A ring of 23 squares around 2/5 of a flux quantum

A B C D E ·
F ○ ○ G H ·
I J ○ K L ·
M N ○ O P Q
R S T U V W

A flux f = 2/5 threads the hole ○, and the lettered unit squares are field-free, with Neumann walls. Bound the lowest eigenvalue λ₁ of the continuum magnetic Laplacian.

Bounds, including those on the difference between two levels, are rounded outwards (lower ones down, upper ones up). Gaps and that difference come from the printed bounds.

For an upper bound, let ψ have constant modulus, and let its phase change only across the strips from the hole to the outside: B, C, F and T of length 1; GH, IJ, KL and MN of length 2; JNS and OPQ of length 3. They cross at right angles in J and N, and add like resistors, to Σ1/length = 20/3, so λ₁ ≤ (4π/5)²/(23×20/3) ≤ 0.0412.

From below, split ψ into its means on the squares and a remainder, which costs at least π². That gives 1/λ₁ ≤ 1/a + 1/π², where a is the lowest level of the squares' graph Laplacian, with the phase 4π/5 on ST. Less 0.0233, that matrix has these Gaussian pivots:

square | neighbours | diagonal | pivot
A | B F | 1.9767 | 1.977
B | A C | 1.9767 | 1.471
C | B D | 1.9767 | 1.297
D | C E G | 2.9767 | 2.206
E | D H | 1.9767 | 1.523
F | A I | 1.9767 | 1.164
G | D H K | 2.9767 | 2.367
H | E G L | 2.9767 | 1.592
I | F J M | 2.9767 | 2.097
J | I N | 1.9767 | 1.500
K | G L O | 2.9767 | 2.355
L | H K P | 2.9767 | 1.566
M | I N R | 2.9767 | 2.341
N | J M S | 2.9767 | 1.562
O | K P U | 2.9767 | 2.337
P | L O Q V | 3.9767 | 2.530
Q | P W | 1.9767 | 1.581
R | M S | 1.9767 | 1.341
S | N R T | 2.9767 | 0.944
T | S U | 1.9767 | 0.918
U | O T V | 2.9767 | 1.427
V | P U W | 2.9767 | 1.395
W | Q V | 1.9767 | 0.0013

All 23 are positive, so a > 0.0233 and λ₁ ≥ 0.0232. On Crouzeix–Raviart triangles of diameter h:

h | edges | Liu's bound | linear Ritz | gap/Ritz | time
1 | 154 | 0.0252 | 0.0301 | 16% | 20 ms
1/2 | 584 | 0.0264 | 0.0284 | 7.0% | 50 ms
1/4 | 2272 | 0.02696 | 0.02773 | 2.8% | 80 ms
1/8 | 8960 | 0.02718 | 0.02749 | 1.1% | 0.4 s

Given Liu's bound on a higher level, Lehmann–Goerisch with quartic elements encloses two.

f | graph bound | given | λ₁ | λ₂ | strips' bound
1/16 | 0.000623 | λ₃ ≥ 0.258 | 0.0007272 to 0.0007274 | 0.1386 to 0.1387 | 3π²/29440 ≤ 0.00101
1/8 | 0.00247 | λ₃ ≥ 0.268 | 0.002899 to 0.002900 | 0.1295 to 0.1296 | 3π²/7360 ≤ 0.00403
1/4 | 0.00976 | λ₃ ≥ 0.299 | 0.01140 to 0.01141 | 0.1038 to 0.1040 | 3π²/1840 ≤ 0.0161
3/8 | 0.0208 | λ₃ ≥ 0.328 | 0.02448 to 0.02449 | 0.07791 to 0.07792 | 27π²/7360 ≤ 0.0363
2/5 | 0.0232 | λ₃ ≥ 0.333 | 0.02733 to 0.02734 | 0.07342 to 0.07343 | 12π²/2875 ≤ 0.0412
7/16 | 0.0266 | λ₃ ≥ 0.338 | 0.03128 to 0.03129 | 0.06767 to 0.06768 | 147π²/29440 ≤ 0.0493
1/2 | 0.0295 | λ₃ ≥ 0.341 | 0.03470 to 0.03471 | 0.06309 to 0.06310 | 3π²/460 ≤ 0.0644

At f = 1/2 they avoid crossing by 0.0283 to 0.0284, and the lower quartic state has these probabilities, in percent and uncertified:

<0.1  0.6  2.2  4.2  5.3    ·
 0.3    ○    ○  5.4  5.9    ·
 1.3  1.8    ○  6.4  6.7    ·
 2.3  2.6    ○  6.8  7.3  7.7
 3.0  3.5  5.0  6.5  7.4  7.8